Frustrating spins 1/2 and 1 on a 10-site fragment of the face-centred cubic lattice

Sites 1, 2 have spin s = 1; sites 3…10 have spin s = 1/2. H = Σ J Sᵢ·Sⱼ over 16 bonds:
J = 2 on 3–7, 3–8, 4–7, 4–9, 5–8, 5–10, 6–9, 6–10
J = 1 on 1–3, 1–4, 2–5, 2–6
J = x on 7–8, 7–9, 8–10, 9–10
As x rises from 0, bound the first point x* at which the ground state's total spin changes.

Bounds are rounded outwards (lower ones down, upper ones up), and the intercepts and slopes of the states' lines are rounded up. Percentages come from the printed bounds.

Write H = A + xB. For x ≤ 0, Lieb–Mattis applies to the sublattices {1,2,7,8,9,10} and {3,4,5,6}, of spins 2×1 + 4×1/2 = 4 and 4×1/2 = 2, so S = 2. Let E be the lowest energy with S = 2, and F that of the other 6 sectors. Certified diagonalization (<0.1 s) gives, at x = 0:
S | multiplets | energy ≥ | slope ⟨B⟩ ≤
0 | 62 | −7.846 | 0.681
1 | 145 | −8.463 | 0.708
2 | 145 | −8.945 | 0.814
3 | 91 | −6.513 | 0.788
4 | 37 | −3.070 | 0.878
5 | 9 | 1.267 | 1.001
The one sector left out has energy ≥ 5.999.

Split B into solvable pieces, with S(…) summing spins:
  S(7,10)·S(8,9) ≥ −1×(1 + 1) = −2
So B ≥ −2. By Weyl, F ≥ −8.463 − 2x while E's state at x = 0 gives E ≤ −8.944 + 0.814x, so x* ≥ 0.481/2.814 ≥ 0.170.

E and F are concave, so they lie above their chords and below their states' lines ⟨A⟩ + x⟨B⟩. The spin holds while one of E's lines is under F's chords, and has changed once one of F's lines is under E's chords. A coarse scan first finds the spin changed at x = 2, so start there.
x = 2: E ≥ −7.543 with line −8.432 + 0.446x, and F ≥ −8.548 (S = 0) with line −5.229 − 1.658x.
  −8.944 + 0.814x minus F's chord is −0.481 at 0 and 1.232 at 2, so x* ≥ 2×0.481/1.713 ≥ 0.56.
  −5.229 − 1.658x minus E's chord is 3.716 at 0 and −1.002 at 2, so x* ≤ 2×3.716/4.718 ≤ 1.58.
x = 1: E ≥ −8.171 with line −8.896 + 0.726x, and F ≥ −7.887 (S = 1) with line −8.251 + 0.365x.
  [0, 1] is safe: at worst, at 1, −8.170 < −7.887.
  −8.896 + 0.726x minus F's chord is −0.283 at 1 and 1.104 at 2, so x* ≥ 1 + 1×0.283/1.387 ≥ 1.20.
  −5.229 − 1.658x minus E's chord is 1.284 at 1 and −1.002 at 2, so x* ≤ 1 + 1×1.284/2.286 ≤ 1.57.
x = 1.4: E ≥ −7.892 with line −8.822 + 0.666x, and F ≥ −7.806 (S = 1) with line −7.814 + 0.007x.
  [1, 1.4] is safe: at worst, at 1.4, −7.889 < −7.806.
  −8.822 + 0.666x minus F's chord is −0.0836 at 1.4 and 1.058 at 2, so x* ≥ 1.4 + 0.6×0.0836/1.1416 ≥ 1.44.
  −5.229 − 1.658x minus E's chord is 0.3418 at 1.4 and −1.002 at 2, so x* ≤ 1.4 + 0.6×0.3418/1.3438 ≤ 1.56.
x = 1.6: E ≥ −7.763 with line −8.756 + 0.622x, and F ≥ −7.931 (S = 0) with line −5.717 − 1.383x.
  −8.822 + 0.666x minus F's chord is −0.0836 at 1.4 and 0.1746 at 1.6, so x* ≥ 1.4 + 0.2×0.0836/0.2582 ≥ 1.464.
  −5.717 − 1.383x minus E's chord is 0.2388 at 1.4 and −0.1668 at 1.6, so x* ≤ 1.4 + 0.2×0.2388/0.4056 ≤ 1.518.
x = 1.5: E ≥ −7.826 with line −8.7934 + 0.6451x, and F ≥ −7.8109 (S = 1) with line −7.6376 − 0.1155x.
  [1.4, 1.5] is safe: at worst, at 1.5, −7.825 < −7.811.
  −8.7934 + 0.6451x minus F's chord is −0.01485 at 1.5 and 0.16976 at 1.6, so x* ≥ 1.5 + 0.1×0.01485/0.18461 ≥ 1.5080.
  −5.717 − 1.383x minus E's chord is 0.0345 at 1.5 and −0.1668 at 1.6, so x* ≤ 1.5 + 0.1×0.0345/0.2013 ≤ 1.5172.
x = 1.52: E ≥ −7.8132 with line −8.7868 + 0.6406x, and F ≥ −7.8238 (S = 0) with line −5.8596 − 1.2922x.
  −8.7868 + 0.6406x minus F's chord is −0.015 at 1.5 and 0.010712 at 1.52, so x* ≥ 1.5 + 0.02×0.015/0.025712 ≥ 1.5116.
  −5.8596 − 1.2922x minus E's chord is 0.0281 at 1.5 and −0.010544 at 1.52, so x* ≤ 1.5 + 0.02×0.0281/0.038644 ≤ 1.5146.

So 1.5116 ≤ x* ≤ 1.5146. The width is 0.20% of the lower end, and Weyl's bound reached 11% of that end. To first order in x, S = 1 would cross at (−8.463 + 8.945)/(0.814 − 0.708) ≈ 4.55. Classical spins start to cant near 1.00. Further diagonalization finds a ground state with S = 0 at x = 1.52, 2, 3, 5 and 10.